The anatomy of a DQG certificate for arsine (AsH₃), (8e, 7o)

The model geometry is C3v, with these bond lengths in Å: each As–H 1.52. Angle: H1–As–H2 92°. H is the Coulomb Hamiltonian of 8 electrons in the 7 natural orbitals of a ¹A′ CASSCF/cc-pVDZ solution, with 14 inner orbitals (10 a′, 4 a″) kept full. This finite model is defined by its integrals in double precision, and its lower bounds say nothing about the continuum.

Orbitals (Cs labels; main atomic weights):
1 (a′): on As; As 4s 79%, H 1s 15%
2 (a′): σ(As–H); As 4p 68%, H 1s 31%
3 (a′): σ(As–H1); As 4p 46%, H1 1s 36%
4 (a″): σ(As–H2, As–H3); H2/H3 1s 53%, As 4p 46%
5 (a′): σ*(As–H1); As 4p 53%, H1 1s 30%
6 (a″): σ*(As–H2, As–H3); As 4p 53%, H2/H3 1s 46%
7 (a′): σ*(As–H); H 1s 49%, As 4p 26%

The determinant Φ with occupations |2222000⟩ lies at −2235.8975 hartree. E is H's lowest singlet eigenvalue, in millihartree (mEh) from there, and −E will be called the correlation energy. Which spin and symmetry blocks of the D, Q and G conditions carry the lower bound, and which squares hold its slack?

Energy bounds are rounded outwards (lower ones down, upper ones up). The gaps and percentages that follow come from the printed numbers, except the channels' shares in Φ and Ψ, which are rounded to add up to 100%.

⟨H⟩ is linear in the one- and two-electron density matrices (the moments), so its minimum under conditions that every state obeys is a lower bound, here certified in interval arithmetic. The minimizing moments are called the optimum. With annihilators a, occupations n = a†a and their total N, ⟨B†B⟩ ≥ 0 for any linear combination B of monomials aa (D), a†a† (Q) or a†a (G). For aaa (T1) or a†aa (T2), the three-electron terms cancel in ⟨B†B + BB†⟩ ≥ 0. T2′ is ⟨B†B + CC†⟩ ≥ 0, where C is of type a†aa and B adds single annihilators to it. The moments are spin-invariant, and obey the sum rules ⟨X(N − 8)⟩ = ⟨XS_z⟩ = 0 for X = 1 or a†a. So the 8 electrons form 10 singlet and 18 triplet pairs, and the 6 holes 6 and 9. The singlet operators are P(p,q) = (a_p↑a_q↓ + a_q↑a_p↓)/√2, P(p,p) = a_p↑a_p↓ and C(p,q) = (a†_p↑a_q↑ + a†_p↓a_q↓)/√2, and the triplets are represented by R(p,q) = a_p↑a_q↑ and M(p,q) = a†_p↑a_q↓. Each condition thus splits into a singlet and a triplet channel, which are matrices with a row for each operator.

Full CI (260 ¹A′ functions) gives a state Ψ with the leading weights |2222000⟩ 0.955, |2202200⟩ 0.0061, |2220020⟩ 0.0061, |2112101⟩ 0.0044, |2121011⟩ 0.0044, |2211110⟩ 0.0031 and occupations 1.994, 1.977, 1.969, 1.969, 0.034, 0.034, 0.024. Ψ proves E ≤ −52.7279 and is numerically exact, so a lower bound's gap to that is its own slack. DQG gives E ≥ −58.43 in 0.4 s, a gap of 5.7021 mEh, or 11% of the correlation energy.

The multipliers found write H − L = Σ w B†B, with L the bound and w ≥ 0 in mEh, up to the sum rules and the spin average. So in Φ the squares add up to −L = 58.43 mEh. These are the largest, with the leading terms of each normalized B (all such details are uncertified).
block | terms of B that annihilate Φ | its other terms | w | ⟨B†B⟩ in Φ | product
G triplet A′ | 0.53 M(3,5) − 0.53 M(4,6) + 0.48 M(2,7) + … | −0.09 M(5,3) + 0.09 M(6,4) − 0.07 M(7,2) − 0.03 M(7,1) | 539 | 0.021 | 11.3
G singlet A′ | 0.58 C(3,5) − 0.58 C(4,6) + 0.49 C(2,7) + … | 0.09 C(5,3) − 0.09 C(6,4) + 0.06 C(1,1) + 0.05 C(7,2) + 0.04 C(7,1) + … | 322 | 0.019 | 6.12
Q singlet A′ | 0.87 P†(1,1) − 0.34 P†(1,2) + 0.16 P†(3,5) + … | 0.06 P†(5,5) + 0.06 P†(6,6) + 0.01 P†(7,7) | 670 | 0.0078 | 5.23
D singlet A′ | 0.78 P(7,7) + 0.43 P(5,5) + 0.43 P(6,6) + … | 0.08 P(3,3) + 0.08 P(4,4) + 0.07 P(2,2) + 0.04 P(1,1) | 269 | 0.019 | 5.11
That is 48% of the sum.

In Ψ they add up to the gap, and the bound would be exact if every B annihilated Ψ. These are the largest there.
block | terms of B that annihilate Φ | its other terms | w | ⟨B†B⟩ in Ψ | product
G singlet A′ | 0.56 C(5,7) − 0.53 C(1,3) + 0.30 C(3,1) + … | −0.20 C(3,3) + 0.20 C(4,4) + … | 227 | 0.0029 | 0.658
G singlet A″ | 0.56 C(6,7) + 0.53 C(1,4) − 0.30 C(4,1) + … | −0.03 C(7,4) + 0.02 C(6,2) − 0.02 C(5,4) + 0.02 C(6,3) | 227 | 0.0029 | 0.658
Q singlet A′ | 0.87 P†(1,1) − 0.34 P†(1,2) + 0.16 P†(3,5) + … | 0.06 P†(5,5) + 0.06 P†(6,6) + 0.01 P†(7,7) | 670 | 0.00042 | 0.281
G singlet A′ | 0.45 C(3,7) + 0.38 C(2,5) − 0.36 C(5,7) + … | 0.19 C(3,3) − 0.19 C(4,4) + 0.05 C(7,3) + 0.05 C(5,2) − 0.04 C(5,3) + … | 403 | 0.00065 | 0.262
That is 33% of the sum.

Each channel's share of those two sums, over all its squares before rounding, and the bound without it:
channel | rows | in Φ | in Ψ | E ≥ without it | factor on the gap
D singlet | 28 | 15% | 6% | −60.04 | ×1.28
D triplet | 21 | < 1% | < 1% | −58.43 | ×1.00
Q singlet | 28 | 22% | 23% | −66.59 | ×2.43
Q triplet | 21 | < 1% | 11% | −59.26 | ×1.15
G singlet | 49 | 25% | 43% | −67.36 | ×2.57
G triplet | 49 | 38% | 17% | −66.78 | ×2.46

Without the G singlet, the optimum violates G, for example on orbitals 3 [σ(As–H1)], 4 [σ(As–H2, As–H3)], 5 [σ*(As–H1)] and 6 [σ*(As–H2, As–H3)]. Take B₁ = a†₆↑a₄↑, B₂ = a†₃↑a₅↑ and B₃ = a†₃↓a₅↓.
rounded mean of | Ψ | optimum
B₁†B₁ = n₄↑(1−n₆↑) = n₄↑ − n₄↑n₆↑ | 0.977 | 0.977
B₂†B₂ = (1−n₃↑)n₅↑ = n₅↑ − n₃↑n₅↑ | 0.009 | 0.017
B₃†B₃ = (1−n₃↓)n₅↓ = n₅↓ − n₃↓n₅↓ | 0.009 | 0.017
B₁†B₂ = a†₄↑a₆↑a†₃↑a₅↑ = a†₃↑a†₄↑a₆↑a₅↑ | −0.002 | 0.122
B₁†B₃ = a†₄↑a₆↑a†₃↓a₅↓ = a†₃↓a†₄↑a₆↑a₅↓ | 0.027 | 0.122
B₂†B₃ = a†₅↑a₃↑a†₃↓a₅↓ = −a†₃↓a†₅↑a₅↓a₃↑ | 0.000 | 0.000
For B = B₁ − 3B₂ − 3B₃, the last column gives ⟨B†B⟩ = 0.977 + 9×0.017 + 9×0.017 − 6×0.122 − 6×0.122 + 18×0.000 = −0.181, against 0.989 in Ψ.

Without the G triplet, the optimum violates G, for example on orbitals 3 [σ(As–H1)], 4 [σ(As–H2, As–H3)], 5 [σ*(As–H1)] and 6 [σ*(As–H2, As–H3)]. Take B₁ = a†₅↑a₃↓, B₂ = a†₄↑a₆↓ and B₃ = a†₃↑a₅↓.
rounded mean of | Ψ | optimum
B₁†B₁ = n₃↓(1−n₅↑) = n₃↓ − n₃↓n₅↑ | 0.9770 | 0.9767
B₂†B₂ = (1−n₄↑)n₆↓ = n₆↓ − n₄↑n₆↓ | 0.0097 | 0.0131
B₃†B₃ = (1−n₃↑)n₅↓ = n₅↓ − n₃↑n₅↓ | 0.0097 | 0.0131
B₁†B₂ = a†₃↓a₅↑a†₄↑a₆↓ = a†₃↓a†₄↑a₆↓a₅↑ | −0.0290 | −0.0611
B₁†B₃ = a†₃↓a₅↑a†₃↑a₅↓ = −a†₃↑a†₃↓a₅↓a₅↑ | 0.0781 | 0.1162
B₂†B₃ = a†₆↓a₄↑a†₃↑a₅↓ = −a†₃↑a†₆↓a₅↓a₄↑ | −0.0047 | 0.0002
For B = B₁ + 3B₂ − 5B₃, the last column gives ⟨B†B⟩ = 0.9767 + 9×0.0131 + 25×0.0131 − 6×0.0611 − 10×0.1162 − 30×0.0002 = −0.1125, against 0.4928 in Ψ.

Without the Q singlet, the optimum violates Q, for example on orbitals 1 [on As], 3 [σ(As–H1)] and 5 [σ*(As–H1)]. Take B₁ = a†₅↑a†₅↓, B₂ = a†₃↑a†₃↓ and B₃ = a†₁↑a†₁↓.
rounded mean of | Ψ | optimum
B₁†B₁ = (1−n₅↑)(1−n₅↓) = 1 − n₅↑ − n₅↓ + n₅↑n₅↓ | 0.977 | 0.973
B₂†B₂ = (1−n₃↑)(1−n₃↓) = 1 − n₃↑ − n₃↓ + n₃↑n₃↓ | 0.009 | 0.008
B₃†B₃ = (1−n₁↑)(1−n₁↓) = 1 − n₁↑ − n₁↓ + n₁↑n₁↓ | 0.002 | 0.002
B₁†B₂ = a₅↓a₅↑a†₃↑a†₃↓ = a†₃↑a†₃↓a₅↓a₅↑ | −0.078 | −0.097
B₁†B₃ = a₅↓a₅↑a†₁↑a†₁↓ = a†₁↑a†₁↓a₅↓a₅↑ | −0.027 | −0.072
B₂†B₃ = a₃↓a₃↑a†₁↑a†₁↓ = a†₁↑a†₁↓a₃↓a₃↑ | 0.003 | −0.004
For B = B₁ + 4B₂ + 4B₃, the last column gives ⟨B†B⟩ = 0.973 + 16×0.008 + 16×0.002 − 8×0.097 − 8×0.072 − 32×0.004 = −0.347, against 0.409 in Ψ.

Without the D singlet, the optimum violates D, for example on orbitals 3 [σ(As–H1)], 5 [σ*(As–H1)] and 6 [σ*(As–H2, As–H3)]. Take B₁ = a₃↓a₃↑, B₂ = a₅↓a₅↑ and B₃ = a₆↓a₆↑.
rounded mean of | Ψ | optimum
B₁†B₁ = n₃↑n₃↓ | 0.9779 | 0.9787
B₂†B₂ = n₅↑n₅↓ | 0.0106 | 0.0094
B₃†B₃ = n₆↑n₆↓ | 0.0106 | 0.0094
B₁†B₂ = a†₃↑a†₃↓a₅↓a₅↑ | −0.0781 | −0.0881
B₁†B₃ = a†₃↑a†₃↓a₆↓a₆↑ | −0.0225 | −0.0121
B₂†B₃ = a†₅↑a†₅↓a₆↓a₆↑ | 0.0048 | −0.0092
For B = B₁ + 7B₂ + 5B₃, the last column gives ⟨B†B⟩ = 0.9787 + 49×0.0094 + 25×0.0094 − 14×0.0881 − 10×0.0121 − 70×0.0092 = −0.3241, against 0.7799 in Ψ.

Without the Q triplet, the optimum violates Q, for example on orbitals 1 [on As], 3 [σ(As–H1)], 5 [σ*(As–H1)] and 7 [σ*(As–H)]. Take B₁ = a†₃↑a†₇↑ and B₂ = a†₁↑a†₅↑.
rounded mean of | Ψ | optimum
B₁†B₁ = (1−n₃↑)(1−n₇↑) = 1 − n₃↑ − n₇↑ + n₃↑n₇↑ | 0.0117 | 0.0101
B₂†B₂ = (1−n₁↑)(1−n₅↑) = 1 − n₁↑ − n₅↑ + n₁↑n₅↑ | 0.0017 | 0.0007
B₁†B₂ = a₇↑a₃↑a†₁↑a†₅↑ = a†₁↑a†₅↑a₇↑a₃↑ | −0.0017 | −0.0035
In the last column the cross term's size exceeds the Cauchy–Schwarz limit √(0.0101×0.0007) = 0.0027. For B = B₁ + 3B₂, ⟨B†B⟩ = 0.0101 + 9×0.0007 − 6×0.0035 = −0.0046, against 0.0168 in Ψ.

Dropping a single symmetry block of G gives these lower bounds, and factors on the gap.
symmetry | rows | singlet | triplet
A′ | 29 | −66.72 (×2.45) | −65.64 (×2.26)
A″ | 20 | −60.29 (×1.33) | −60.03 (×1.28)

Adding three-index channels to DQG, one at a time:
added | rows | E ≥ | gap closed | seconds
T1 doublet | 112 | −54.569 | 68% | 0.7
T1 quartet | 35 | −57.44 | 17% | 0.4
T2′ doublet | 350 | −52.7679 | 99.3% | 2.9
T2′ quartet | 147 | −54.213 | 74% | 0.5
all four | 644 | −52.7676 | 99.3% | 3.0